Raising a 2-RDM bound without knowing the answer: the valence electrons of CAs at 3.00 Å

CAs, with its nuclei 3.00 Å apart along z. We keep 9 electrons in 8 localized ROHF/def2-TZVP orbitals of the doublet, and freeze the other 30. Filled in the mean field: 1 = s(C), 2 = s(As), 3 = πx(C–As), 4 = πy(C–As). Half filled: 5 = pz(C). Empty: 6 = πx*(C–As), 7 = πy*(C–As), 8 = pz(As).

H = Σ h_pq E_pq + ½ Σ (pq|rs)(E_pq E_rs − δ_qr E_ps), where E_pq = a_p†a_q + b_p†b_q, and a and b annihilate up and down electrons. Our bounds are for this finite model, defined by these rounded integrals, with h_pq = h_qp, (pq|rs) = (qp|rs) = (rs|pq) and all others zero. Repulsion integrals under 8 were replaced by their mean field. All energies are in millihartree.
h11 = −3175, h22 = −2921, h33 = −2431, h44 = −2431, h55 = −2887, h66 = −2741, h77 = −2741, h88 = −2481, h12 = −23, h15 = −144, h18 = −48, h25 = −53, h28 = 157, h36 = −145, h47 = −145, h58 = −33
(11|11) = 587, (11|22) = 176, (11|33) = 240, (11|44) = 240, (11|55) = 570, (11|66) = 498, (11|77) = 498, (11|88) = 203, (22|22) = 448, (22|33) = 339, (22|44) = 339, (22|55) = 186, (22|66) = 217, (22|77) = 217, (22|88) = 394, (33|33) = 307, (33|44) = 279, (33|55) = 240, (33|66) = 262, (33|77) = 246, (33|88) = 306, (44|44) = 307, (44|55) = 240, (44|66) = 246, (44|77) = 262, (44|88) = 306, (55|55) = 597, (55|66) = 472, (55|77) = 472, (55|88) = 214, (66|66) = 466, (66|77) = 423, (66|88) = 226, (77|77) = 466, (77|88) = 226, (88|88) = 384
(13|13) = 20, (14|14) = 20, (15|15) = 119, (16|16) = 96, (17|17) = 96, (23|23) = 64, (24|24) = 64, (26|26) = 18, (27|27) = 18, (28|28) = 83, (34|34) = 14, (36|36) = 92, (38|38) = 18, (47|47) = 92, (48|48) = 18, (56|56) = 25, (57|57) = 25, (58|58) = 18, (67|67) = 22
(11|18) = 34, (11|25) = 22, (11|28) = −33, (11|36) = 147, (11|47) = 147, (11|58) = 66, (22|15) = 28, (22|18) = −8, (22|25) = −16, (22|36) = −87, (22|47) = −87, (22|58) = −31, (33|15) = 22, (33|28) = −14, (33|36) = −36, (33|47) = −28, (33|58) = −9, (44|15) = 22, (44|28) = −14, (44|36) = −28, (44|47) = −36, (44|58) = −9, (55|18) = 30, (55|25) = 24, (55|28) = −35, (55|36) = 132, (55|47) = 132, (55|58) = 69, (66|18) = 27, (66|25) = 14, (66|28) = −25, (66|36) = 112, (66|47) = 98, (66|58) = 46, (77|18) = 27, (77|25) = 14, (77|28) = −25, (77|36) = 98, (77|47) = 112, (77|58) = 46, (88|15) = 34, (88|25) = −8, (88|36) = −57, (88|47) = −57, (88|58) = −26
(13|16) = 44, (14|17) = 44, (15|18) = 18, (15|28) = −10, (15|36) = −9, (15|47) = −9, (16|68) = 10, (17|78) = 10, (18|36) = 15, (18|47) = 15, (18|58) = 9, (23|26) = −33, (24|27) = −33, (25|28) = −14, (25|36) = 13, (25|47) = 13, (28|36) = −11, (28|47) = −11, (34|67) = 8, (35|56) = 11, (36|47) = 77, (36|58) = 32, (38|68) = −8, (45|57) = 11, (47|58) = 32, (48|78) = −8

We want a good lower bound on the energy E of the lowest doublet, and will compare with a trial state only at the end. The variational 2-RDM (two-electron reduced density matrix) lower bound, or bootstrap, is a semidefinite program. Its unknowns are the one- and two-body moments (expectation values), and it minimizes ⟨H⟩ under conditions that the true state meets. The moments that it finds, the minimizer, need not be those of any state. They can be taken real, and averaged over spin rotations and the changes of orbitals' signs that leave H unchanged. For an open shell, averaging over rotations makes the program smaller but the bound weaker. We start with the sum rules ⟨N⟩ = 9, ⟨E_pq N⟩ = 9⟨E_pq⟩ and ⟨S²⟩ = ¾, and with ⟨O†O⟩ ≥ 0 for every O that removes two electrons (the P condition), adds two (Q) or moves one (G). At each step we try further conditions, going on to larger ones, up to a limit, if none gains much. We shortlist them by their results, and from that list keep the cheapest that gains at least three quarters as much as the best.

For orbital 1, say, α1 = a1†a1, β1 = b1†b1, α1′ = 1 − α1, n1 = E11, m1 = 2 − n1, q1 = n1 − 1, S1 is its spin, and z1, s1 and d1 project on zero, single and double occupation. Numbers are computed in floating point unless they are called proved. Proved bounds are rounded outwards. Unproved energies and gains can be off by 1 in their last digit, as we round them so that they add up. Working uses the printed numbers, an expectation value given without working uses the unrounded moments, and a 0 may be a small number rounded.

Step 1. P, Q and G give −14999.083. We show a few of the moments, rounded, in units of 10⁻⁴.
moment | meaning | minimizer
n6 | electrons in πx*(C–As) | 5216
n7 | electrons in πy*(C–As) | 5216
m1 | holes in s(C) | 1769
n6n7 | electrons in πx*(C–As) times electrons in πy*(C–As) | 4722
m1n6 | holes in s(C) times electrons in πx*(C–As) | 2382
m1n7 | holes in s(C) times electrons in πy*(C–As) | 2382
S5·S8 | spin correlation of pz(C) and pz(As) | −4740
S3·S5 | spin correlation of πx(C–As) and pz(C) | −2635
S4·S5 | spin correlation of πy(C–As) and pz(C) | −2635
E85 | an electron from pz(C) to pz(As) | −5140
E63E85 | electrons from πx(C–As) to πx*(C–As) and from pz(C) to pz(As) | −3088
E74E85 | electrons from πy(C–As) to πy*(C–As) and from pz(C) to pz(As) | −3088

Erdahl's T1 condition is ⟨O†O + OO†⟩ ≥ 0 for any sum O of products of three annihilators. The three-body terms cancel. T2 is like T1, but for products of a creator followed by two annihilators. The negative eigenvalues of the whole T1 matrix, over spin orbitals, add up to −29826 in those units, with most weight on products of the orbitals 346 (7%), 347 (7%), 158 (5%) and 336 (3%). Those of T2 add up to −141999, led by 5†58 (2%), 8†58 (2%), 1†18 (2%) and 8†37 (1%).

To find the numbered tests, we scan thousands of simple inequalities at the minimizer, and pick a few that it breaks, favouring short ones with a large estimated gain.

(1) The spin of pz(C) can couple to s(C) only while that holds one electron, and S1·S5 is −¾ in a singlet and ¼ in a triplet. So S1·S5 ≤ ¼ s1.
⟨¼ s1 − S1·S5⟩ = ¼(137) − 319 ≈ −285, which is impossible.

(2) An odd number of electrons in pz(As) leaves a net spin. With Y = q8 and T = 2 S1 + S8, Y + 2Tz is odd, so its square is at least 1, and averaging over rotations gives 3Y² + 4T² ≥ 3.
⟨Y²⟩ = ⟨1 − s8⟩ = 10000 − 8318 = 1682
⟨T²⟩ = ⟨3 s1 + ¾ s8 + 4 S1·S8⟩ = 3(137) + ¾(8318) + 4(−512) = 4601.5
⟨3Y² + 4T² − 3⟩ = 3(1682) + 4(4601.5) − 30000 = −6548, which is impossible.

T2′ extends T2 by letting each of its two squares add its own single annihilators, on any of the same orbitals, to O. Braces limit O to some orbitals. Doublet or quartet limits O to that spin. We can ask that a few orbitals have a positive reduced density matrix, with only the electron numbers and spins that the other orbitals can complete. Its higher moments are new unknowns, shared with any other condition on those orbitals.
A condition's cost is its number of Lagrange multipliers: one for an equation or inequality, and r(r + 1)/2 for each spin block with r rows, which makes 6304 for P, Q and G. Its least eigenvalue is that of its matrix at the current minimizer, in the moments' units, with a row for each distinct product of operators. Its gain is the rise in the bound when we add it and solve again. A density matrix has a row for each allowed state. Higher moments are chosen to make the least eigenvalue as large as possible, even where kept conditions share them.
To search for good orbitals for a type of condition, we estimate the gains of many choices, solve with up to three of the most promising, and list the best. Other candidates may just take the orbitals of a numbered test. In all we solve with 13 conditions, and list 9.
condition | cost | least eigenvalue | gain
density matrix of {1,5} | 15 | −145 | 4.419
density matrix of {1,8} | 15 | −69 | 2.466
(2) for every choice of orbitals | 56 | – | 2.565
(1) for every choice of orbitals | 56 | – | 5.530
T2′ on {1,5} | 81 | −397 | 3.892
density matrices of {1,4,7} and {1,5,8} | 210 | −40 | 12.036
quartet T1 on {1,3,4,5,6,8} | 210 | −152 | 0.160
T2 on {1,5,8} | 423 | −439 | 6.939
density matrix of {1,4,5,7} | 944 | −10 | 10.202
We keep the density matrices of {1,4,7} and {1,5,8}, and the bound rises to −14987.047.

Step 2. The unit is now 10⁻³. From here on we mostly pick moments that have changed a lot, or that a test below depends on.
moment | meaning | last minimizer | minimizer
d6 | πx*(C–As) doubly occupied | 93 | 79
m1 | holes in s(C) | 177 | 98
S1·S6 | spin correlation of s(C) and πx*(C–As) | 18 | 12
S1·S8 | spin correlation of s(C) and pz(As) | −51 | −3
E63E58 | electrons from πx(C–As) to πx*(C–As) and from pz(As) to pz(C) | 220 | 174

The negative eigenvalues of T1 add up to −2277, led by 346 (9%), 347 (9%), 348 (4%) and 336 (4%). Those of T2 add up to −11014, led by 5†58 (2%), 8†58 (2%), 4†34 (2%) and 4†37 (1%).

(3) The spin of πx*(C–As) can couple to s(C) only while that holds one electron. So S1·S6 ≤ ¼ s1.
⟨¼ s1 − S1·S6⟩ = ¼(6) − 12 = −10.5, which is impossible.

(4) X = q3 + n6, the electrons in πx(C–As) and πx*(C–As) less 1, takes integer values, so X² ≥ X.
⟨X⟩ = ⟨q3 + n6⟩ = 121 + 480 = 601
⟨X²⟩ = ⟨1 + n6 − s3 + 2 d6 + 2 q3n6⟩ = 1000 + 480 − 689 + 2(79) + 2(−226) = 497
⟨½X(X − 1)⟩ = ½(497) − ½(601) = −52, which is impossible.

Three sets in braces give the orbitals for each of O's three factors.
We solve with 28 conditions, and list 12. From a long list like this one we also drop some at random, but never the best of all.
condition | cost | least eigenvalue | gain
(3) alone | 1 | – | 0.455
(4) alone | 1 | – | 0.161
density matrix of {3,6} | 15 | −6.5 | 0.161
(3) for every choice of orbitals | 56 | – | 0.652
density matrix of {1,4,5,7} | 944 | −0.46 | 1.205
density matrix of {1,3,5,6} | 944 | −0.68 | 3.638
quartet T1 | 1596 | −23 | 0.373
T1 on {3,4,5,6}{3,4,5,7,8}{4,5,6,7,8} | 2556 | −114 | 6.282
T2 on {3,4,6,7}†{5,8}{3,4,6,7} | 2608 | −121 | 4.008
T1 on {3,4,5,6,7,8} | 2695 | −114 | 6.448
T1 on {1,3,4,5,6,7,8} | 6958 | −116 | 11.879
T2′ on {3,4,5,6,8}†{3,5,8}{3,4,7,8} | 7363 | −150 | 5.921
The last addition has cut the gain of the density matrix of {1,4,5,7} from 10.202 to 1.205. We keep T1 on {1,3,4,5,6,7,8}, and the bound rises to −14975.168.

Step 3.
moment | meaning | last minimizer | minimizer
m1 | holes in s(C) | 98 | 74
S1·S3 | spin correlation of s(C) and πx(C–As) | −1 | −2
S3·S4 | spin correlation of πx(C–As) and πy(C–As) | 208 | 105
S3·S7 | spin correlation of πx(C–As) and πy*(C–As) | −125 | −21
E74E36 | electrons from πy(C–As) to πy*(C–As) and from πx*(C–As) to πx(C–As) | 227 | 136

The negative eigenvalues of T1 add up to −103, led by 278 (20%), 257 (9%), 578 (5%) and 458 (4%). Those of T2 add up to −2751, led by 5†58 (6%), 8†58 (4%), 5†35 (2%) and 8†38 (2%).

(5) W = S1·S3 − 3 S1·S6 vanishes unless s(C) has an unpaired electron. If only orbital 3 has one too, W ≥ −¾, and if only 6 has, W ≥ −¾. If both have, W is −½ in the quartet and ½ ± ½√13 in the doublets. So, rounding down, W ≥ −(11/8) s1.
⟨(11/8) s1 + S1·S3 − 3 S1·S6⟩ = (11/8)(5) + (−2) − 3(9) ≈ −22.1, which is impossible.

(6) This tests the amplitude for moving an electron from πx(C–As) to πx*(C–As) with the T2′ operators u = b1†a1b3, v = b1†a1b6, w = α1′a6 and x = β1′a6, writing (u,v) for ⟨u†v + vu†⟩.
(u,u) = ⟨α1β1′β3 + α1′β1β3′⟩ = ⟨½ m1 − z1 − ⅔ S1·S3⟩ = ½(74) − 34 − ⅔(−2) ≈ 4.3
(v,v) = ⟨α1β1′β6 + α1′β1β6′⟩ = ⟨½ m1 − z1 − ⅔ S1·S6⟩ = ½(74) − 34 − ⅔(9) = −3, which is already impossible
(w,w) = ⟨α1′α6 + α1′α6′⟩ = ⟨½ m1⟩ = ½(74) = 37
(x,x) = ⟨β1′α6 + β1′α6′⟩ = ⟨½ m1⟩ = ½(74) = 37
(u,v) = ⟨−b6†b3α1′ + b6†b3β1′⟩ = ⟨−⅙ E63m1 + ⅓ E61E13⟩ = −⅙(1) + ⅓(−17) ≈ −5.8
(u,w) = ⟨−a6†b1†b3a1⟩ = ⟨⅙ E63m1 − ⅓ E61E13⟩ = ⅙(1) − ⅓(−17) ≈ 5.8
(u,x) = ⟨a6†b1†b3a1⟩ = ⟨−⅙ E63m1 + ⅓ E61E13⟩ = −⅙(1) + ⅓(−17) ≈ −5.8
(v,w) = ⟨−a1†b6†b1a6⟩ = ⟨⅔ S1·S6⟩ = ⅔(9) = 6
(v,x) = ⟨a1†b6†b1a6⟩ = ⟨−⅔ S1·S6⟩ = −⅔(9) = −6
(w,x) = ⟨α1′β1′⟩ = ⟨z1⟩ = 34
For O = u + v − w + x, (O,O) = 4.3 + (−3) + 37 + 37 + 2(−5.8) − 2(5.8) + 2(−5.8) − 2(6) + 2(−6) − 2(34) = −51.5, which is impossible.

We solve with 13 conditions, and list 11.
condition | cost | least eigenvalue | gain
(5) alone | 1 | – | 0.283
T2′ on {1}†{1}{3,6} | 58 | −17 | 1.628
(6) for every choice of orbitals | 336 | – | 1.501
density matrix of {1,3,6,8} | 944 | −0.41 | 2.302
quartet T1 | 1596 | −6.1 | 0.040
T2 on {1,3,6,7} | 2380 | −21 | 1.810
T1 on {3,4,5,6,7,8} | 2695 | 0.20 | 0.000
T2 on {1,3,5,6,8} | 9150 | −23 | 2.665
T2′ on {1,3,5,6,8} | 10455 | −33 | 2.986
quartet T2 on {3,4,5,6,7,8}†{1,3,4,5,6,7,8}{2,3,4,5,6,7,8} | 14196 | −54 | 2.017
all of T1 | 15792 | −9.1 | 0.619
We keep the density matrix of {1,3,6,8}, and the bound rises to −14972.866.

Step 4. The unit is now 10⁻⁴.
moment | meaning | last minimizer | minimizer
S3·S7 | spin correlation of πx(C–As) and πy*(C–As) | −210 | −405
S4·S6 | spin correlation of πy(C–As) and πx*(C–As) | −480 | −315
S5·S6 | spin correlation of pz(C) and πx*(C–As) | 478 | 438
S5·S8 | spin correlation of pz(C) and pz(As) | −4898 | −4950
E63 | an electron from πx(C–As) to πx*(C–As) | 348 | −137

The negative eigenvalues of T2 add up to −26923, led by 5†58 (6%), 8†58 (4%), 8†48 (3%) and 8†38 (3%).

(7) While pz(C) holds one electron, the other orbitals have spin 0 or 1, to make ½ in all. Then S5·S = ½(S² + S5² − (S − S5)²) is ¾ or −¼. So S5·S ≥ −¼ s5.
⟨S5·S⟩ = ⟨¾ s5 + S1·S5 + S2·S5 + S3·S5 + S4·S5 + S5·S6 + S5·S7 + S5·S8⟩ = ¾(8254) + 5 + (−13) + (−2414) + (−2392) + 438 + 423 + (−4950) = −2712.5
⟨¼ s5 + S5·S⟩ = ¼(8254) + (−2712.5) = −649, which is impossible.

We solve with 6 conditions, and list 5.
condition | cost | least eigenvalue | gain
(7) alone | 1 | – | 0.249
density matrices of {3,5,6,8} and {5,6,7,8} | 1888 | −6.4 | 2.015
quartet T2 on {2,5,6,7,8}†{1,3,4,5,6,7,8}{2,3,4,5,6,7,8} | 9870 | −333 | 2.258
T2′ on {1,3,5,6,8} | 10455 | −339 | 0.952
T2 on {3,4,5,6,7,8} | 27531 | −613 | 4.858
We keep T2 on {3,4,5,6,7,8}, and the bound rises to −14968.008.

Step 5.
moment | meaning | last minimizer | minimizer
m2 | holes in s(As) | 129 | 126
S5·S8 | spin correlation of pz(C) and pz(As) | −4950 | −4409
S6·S7 | spin correlation of πx*(C–As) and πy*(C–As) | 615 | 325
E73E64 | electrons from πx(C–As) to πy*(C–As) and from πy(C–As) to πx*(C–As) | 790 | 1276
E81E52 | electrons from s(C) to pz(As) and from s(As) to pz(C) | 95 | −31

The negative eigenvalues of T2 add up to −7155, led by 1†17 (7%), 1†18 (5%), 1†27 (4%) and 2†26 (3%).

(8) This tests the amplitude for moving two electrons from s(C) and s(As) to pz(C) and pz(As) with the T2 operators u = b2†a1a2 and v = b2†a5a8.
(u,u) = ⟨α1α2β2′ + α1′α2′β2⟩ = ⟨½ m2 − z2 + ⅔ S1·S2⟩ = ½(126) − 59 + ⅔(−5) ≈ 0.7
(v,v) = ⟨β2′α5α8 + β2α5′α8′⟩ = ⟨¼ − ¼ q5 − ¼ q8 + ¼ m2q5 + ¼ m2q8 + ¼ q5q8 + ⅓ S2·S5 + ⅓ S2·S8 + ⅓ S5·S8⟩ = 2500 − ¼(620) − ¼(−1080) + ¼(36) + ¼(101) + ¼(−1394) + ⅓(−16) + ⅓(−10) + ⅓(−4409) ≈ 822
(u,v) = ⟨a5†a8†a2a1⟩ = ⟨⅙ E51E82 − ⅙ E81E52⟩ = ⅙(877) − ⅙(−31) ≈ 151
For O = 8u − v, (O,O) = 64(0.7) + 822 − 16(151) ≈ −1549, which is impossible.

condition | cost | least eigenvalue | gain
(8) with any coefficients | 3 | −26 | 0.175
density matrix of {1,2,5,8} | 944 | −1.8 | 1.511
quartet T2 on {2,5,6,7,8}†{1,3,4,5,6,7,8}{2,3,4,5,6,7,8} | 9870 | −42 | 0.674
T2′ on {1,2,5,7,8} | 10455 | −135 | 1.533
quartet T2 | 25200 | −110 | 2.132
T2 on {1,2,4,5,7,8} | 27531 | −160 | 2.248
We keep quartet T2, and the bound rises to −14965.876.

We stop here, as the conditions' gains have become small next to their total so far.

How much is still missing? The bound has risen by 33.207, while the sum of T2's negative eigenvalues, in units of 10⁻³, has gone from −14200 to −210. But that sum can't see what T2 itself misses, so a small one doesn't mean a small gap. To know, we need an upper bound.
A configuration lists the number of electrons in each orbital. The upper bound comes from a trial state, here an equal mixture of the two degenerate lowest doublet eigenvectors, at −14951.797. Its main configurations, with their weights rounded down, are 22111101 20.5%, 22111011 20.5%, 22211001 11.4%, 22121001 11.4%, 22011201 5.1%, 22101021 5.1%. So the gap was 47.286 and is now 14.079, with 70% of it closed.

These five additions cost 60843. Leaving out each addition in turn would lose 2.688, 2.944, 1.878, 2.874 and 2.132. For comparison, P, Q and G would leave 30.489 with all of T1 at a cost of 15792, or 8.827 with all of T2′ at a cost of 164856.

For the member of the multiplet with Sz = S, which S₊ annihilates, instead of the average over rotations, P, Q and G alone would cost 18200 and leave an energy gap of 40.313.

For the conditions that we kept, the Lagrange multipliers write H as a constant plus terms with nonnegative expectation values (a sum-of-squares certificate, too long to print). Rounding them and the trial state, checking in exact arithmetic and rounding the result outwards proves −14965.877 ≤ E ≤ −14951.797.
Evaluating the certificate in the trial state shows where the remaining gap is, rounded so as to add up: 0.792 in P, 0.644 in Q, 2.303 in G, 0.557 in the density matrices of {1,4,7} and {1,5,8}, 2.784 in T1 on {1,3,4,5,6,7,8}, 0.441 in the density matrix of {1,3,6,8}, 3.775 in T2 on {3,4,5,6,7,8} and 2.783 in quartet T2.